Exactly solvable pieces for the spin-1 Heisenberg model on the J₁–J₂–J₃ honeycomb lattice, J = (1, 1, 3/4)

Spins 1 sit on the infinite J₁–J₂–J₃ honeycomb lattice. Its 2D cell has two sites (A1, A2), and A2(−1,0) is A2 shifted by (−1,0) cells. Each cell's twelve bonds form three symmetry classes:
class 1, J₁ = 1: A1–A2, A1–A2(−1,0), A1–A2(0,−1) (first neighbours, making a connected net)
class 2, J₂ = 1: A1–A1(1,0), A1–A1(0,1), A1–A1(1,−1), A2–A2(1,0), A2–A2(0,1), A2–A2(1,−1) (second neighbours, making separate nets)
class 3, J₃ = 3/4: A1–A2(1,−1), A1–A2(−1,1), A1–A2(−1,−1) (third neighbours, making separate nets)
H = Σ J Sᵢ·Sⱼ counts each bond once, with ħ = 1. Bound the ground-state energy per site, e.

Decimal bounds are rounded outwards (lower ones down, upper ones up). Gaps and percentages come from the printed numbers.

Let cₖ be the mean of ⟨S·S⟩ over class k. The classes have 3/2, 3 and 3/2 bonds per site, so e = (3/2)c₁ + 3c₂ + (9/8)c₃. An operator inequality on a small piece, averaged over its symmetry copies, constrains c₁, c₂ and c₃ in any state. Minimizing e under such constraints gives a lower bound. A piece's sites are numbered as listed, and a sum of spins shares its letter with its quantum number.

Single bonds allow −2 ≤ c₁, c₂, c₃ ≤ 1, so e ≥ −45/4, with the optimum c = (−2, −2, −2).

Stars.
(a) On the nine-arm star {A1, A2, A1(1,0), A1(−1,0), A1(0,1), A1(0,−1), A2(−1,0), A2(0,−1), A1(1,−1), A1(−1,1)}, K = S₂+…+S₁₀ and T = S₁+K give S₁·K = (1/2)T(T+1) − (1/2)K(K+1) − 1, with minimum −10 at (K, T) = (9, 8) (next −9 at (8, 7), then −8 at (7, 6)). Its bonds 1–2, 1–7, 1–8 (class 1) and 1–3, 1–4, 1–5, 1–6, 1–9, 1–10 (class 2) give 3c₁ + 6c₂ ≥ −10, which the last optimum's −18 violates.
(b) On the twelve-arm star {A1, A2, A1(1,0), A1(−1,0), A1(0,1), A1(0,−1), A2(−1,0), A2(0,−1), A1(1,−1), A1(−1,1), A2(1,−1), A2(−1,1), A2(−1,−1)}, K = S₂+…+S₁₃ and T = S₁+K give S₁·K = (1/2)T(T+1) − (1/2)K(K+1) − 1, with minimum −13 at (K, T) = (12, 11) (next −12 at (11, 10), then −11 at (10, 9)). Its three class-1, six class-2 and three class-3 bonds give 3c₁ + 6c₂ + 3c₃ ≥ −13, which the last optimum's −24 violates.
By (a) and (b), e = (1/8)(3c₁ + 6c₂) + (3/8)(3c₁ + 6c₂ + 3c₃) ≥ −5/4 − 39/8 = −49/8, now at c = (−1, −7/6, −1).

Simplices.
(c) On the triangle {A1, A1(1,0), A1(1,−1)}, T = S₁+S₂+S₃ gives S₁·S₂ + S₁·S₃ + S₂·S₃ = (1/2)T(T+1) − 3, with minimum −3 at T = 0 (next −2 at 1, then 0 at 2). Its three bonds of class 2 give 3c₂ ≥ −3, which the last optimum's −7/2 violates.
(d) On the 6-site simplex {A1, A2, A1(1,0), A2(0,−1), A1(1,−1), A2(1,−1)}, T = S₁+…+S₆ gives (the sum of all pairs' products among S₁, S₂, S₃, S₄, S₅, S₆) = (1/2)T(T+1) − 6, with minimum −6 at T = 0 (next −5 at 1, then −3 at 2). Its six class-1, six class-2 and three class-3 bonds give 6c₁ + 6c₂ + 3c₃ ≥ −6, which the last optimum's −16 violates.
The new optimum also rests on a piece of an earlier kind.
(e) On the three-arm star {A1, A2(1,−1), A2(−1,1), A2(−1,−1)}, K = S₂+S₃+S₄ and T = S₁+K give S₁·K = (1/2)T(T+1) − (1/2)K(K+1) − 1, with minimum −4 at (K, T) = (3, 2) (next −3 at (2, 1), then −2 at (1, 0)). Its three bonds of class 3 give 3c₃ ≥ −4, which the last optimum's −3 satisfies.
By (e), (c) and (d), e = (1/8)(3c₃) + (1/2)(3c₂) + (1/4)(6c₁ + 6c₂ + 3c₃) ≥ −1/2 − 3/2 − 3/2 = −7/2, now at c = (2/3, −1, −4/3).

Complete multipartite pieces gain nothing, as c = (2/3, −1, −4/3) still satisfies all 23 inequalities kept for these pieces, which aren't listed here.

Pieces with weighted inner bonds.
(f) On the tetrahedron {A1, A2, A2(−1,0), A2(0,−1)}, K = S₂+S₃+S₄ and T = S₁+K give −S₁·K + S₂·S₃ + S₂·S₄ + S₃·S₄ = −(1/2)T(T+1) + K(K+1) − 2, with minimum −3 at (K, T) = (0, 1) and (1, 2) (next −2 at (2, 3), then −1 at (1, 1)). Its bonds 1–2, 1–3, 1–4 (class 1) and 2–3, 2–4, 3–4 (class 2), counted with their weights, give −3c₁ + 3c₂ ≥ −3, which the last optimum's −5 violates.
By (d) and (f), e = (3/8)(6c₁ + 6c₂ + 3c₃) + (1/4)(−3c₁ + 3c₂) ≥ −9/4 − 3/4 = −3, now at c = (1/3, −2/3, −4/3).

Trial states give upper bounds.
Put the whole cell up, reversing with each step along the second axis. Then 1 of 3, 4 of 6 and 3 of 3 bonds are antiparallel, so c = (1/3, −1/3, −1) and e ≤ −13/8 = −1.625.
On each antiparallel bond, with i up and j down, now apply exp(−2iθ SˣᵢSʸⱼ), and write s = sin θ, u = cos θ. These gates commute, and a partner of spin S shortens a site's mean spin by u^(2S). Summing 2S over a site's partners gives m = 16. With g = uᵐ⁻¹, a gated bond's ⟨S·S⟩ is multiplied by gᵢgⱼ + s(gᵢ + gⱼ), and any other's by u^(2S) for each partner that its ends don't share:
  c₁ = (2/3)u⁸ − (1/3)u³⁰ − (2/3)su¹⁵
  c₂ = (1/3)u¹⁶ − (2/3)u³⁰ − (4/3)su¹⁵
  c₃ = −u³⁰ − 2su¹⁵
At s = 0.08, c ≈ (0.29621, −0.39046, −1.06066) and e ≤ −1.9203.

Each row keeps the pieces above it, except in the last column. Gaps run from the exact fractions above to the −1.9203 of the gated state, relative to its magnitude.
pieces added | inequalities kept for these pieces (the strongest for each left side) | e ≥ | gap | e ≥ from these and single bonds
single bonds | 6 | −11.2500 | 486% | −11.2500
stars | 22 | −6.1250 | 219% | −6.1250
simplices | 7 | −3.5000 | 82% | −3.7500
complete multipartite pieces | 23 | −3.5000 | 82% | −4.7250
pieces with weighted inner bonds | 1186 | −3.0000 | 56% | −3.0000
The last column also rests on:
  4c₂ ≥ −6, from equal weights on the square {A1, A1(1,0), A1(0,1), A1(1,−1)} (opposite corners first)
  4c₂ + 4c₃ ≥ −10, from equal weights on the complete bipartite graph of 2 + 4 sites {A1, A2, A1(1,−1), A1(−1,1), A2(1,−1), A2(−1,1)}
  5c₁ + 6c₂ + 2c₃ ≥ −8, from equal weights on the complete multipartite graph of 1 + 1 + 2 + 2 sites {A1, A2(−1,0), A2, A1(−1,0), A2(0,−1), A1(−1,1)}
  14c₁ + 14c₂ + 7c₃ ≥ −14, from weights 3 (3–4, 3–5, 3–6, 4–5, 4–6, 5–6), 2 (1–3, 1–4, 1–5, 1–6, 2–3, 2–4, 2–5, 2–6) and 1 (1–2) on the 6-site simplex {A1, A2, A1(1,0), A2(0,−1), A1(1,−1), A2(1,−1)}
  for simplices, e = (3/8)c₃ + (1/2)(3c₂) + (1/4)(6c₁ + 6c₂ + 3c₃) ≥ −3/4 − 3/2 − 3/2 = −15/4
  for complete multipartite pieces, e = (27/160)(4c₂) + (21/160)(4c₂ + 4c₃) + (3/10)(5c₁ + 6c₂ + 2c₃) ≥ −81/80 − 21/16 − 12/5 = −189/40
  for pieces with weighted inner bonds, e = (1/4)(−3c₁ + 3c₂) + (9/56)(14c₁ + 14c₂ + 7c₃) ≥ −3/4 − 9/4 = −3
Of the inequalities kept in all rows together, 1228 aren't printed above, as no bound in the table needs them.

So −3.0000 ≤ e ≤ −1.9203. The gated state leaves slack 2.2525 in (d) and 0.9400 in (f). Multiplied by 3/8 and 1/4, that is 78% and 22% of the gap of 1.0797. With e ≤ −1.9203, single bonds and the lettered inequalities force −0.970 ≤ c₁ ≤ 0.574; −1.000 ≤ c₂ ≤ 0.054; c₃ ≥ −1.334.

Varying J₃ alone also uses:
  16c₁ + 18c₂ ≥ −20, from weights 4 (1–2) and 3 (1–3, 1–4, 1–5, 1–6, 2–3, 2–4, 2–5, 2–6, 3–4, 5–6) on the 6-site piece {A1, A2, A1(1,0), A1(0,1), A2(−1,0), A2(0,−1)}
  12c₁ + 27c₂ + 8c₃ ≥ −25, from weights 9 (1–2), 4 (1–3, 1–4, 1–5, 1–6, 2–3, 2–4, 2–5, 2–6) and 2 (4–5, 4–6, 5–6) on the 6-site piece {A1, A1(1,0), A1(0,1), A2(0,−1), A1(1,−1), A2(1,−1)}
  15c₂ ≥ −11, from weights 2 (1–2, 1–3, 1–4, 1–5, 1–6, 1–7) and 1 (2–3, 4–5, 6–7) on the three-triangle windmill {A1, A1(1,0), A1(0,1), A1(−1,0), A1(−1,1), A1(0,−1), A1(1,−1)}
  25c₁ + 26c₂ + 9c₃ ≥ −26, from weights 4 (1–2, 1–3, 2–3, 5–6, 5–7, 6–7) and 3 (1–4, 1–5, 1–6, 1–7, 2–4, 2–5, 2–6, 2–7, 3–4, 3–5, 3–6, 3–7) on the 7-site piece {A1, A2, A1(1,0), A1(0,1), A2(0,−1), A1(1,−1), A2(1,−1)}
The bound is then a broken line:
J₃ | optimal c | e ≥
0 to 9/25 | (−17/40, −11/15, 443/1080) | −227/80 + (443/720)J₃
9/25 to 1/2 | (−32/105, −11/15, 8/105) | −93/35 + (4/35)J₃
1/2 to 19/30 | (7/30, −11/15, −1) | −37/20 − (3/2)J₃
19/30 to 3/4 | (2/7, −5/7, −8/7) | −12/7 − (12/7)J₃
3/4 to 2 | (1/3, −2/3, −4/3) | −3/2 − 2J₃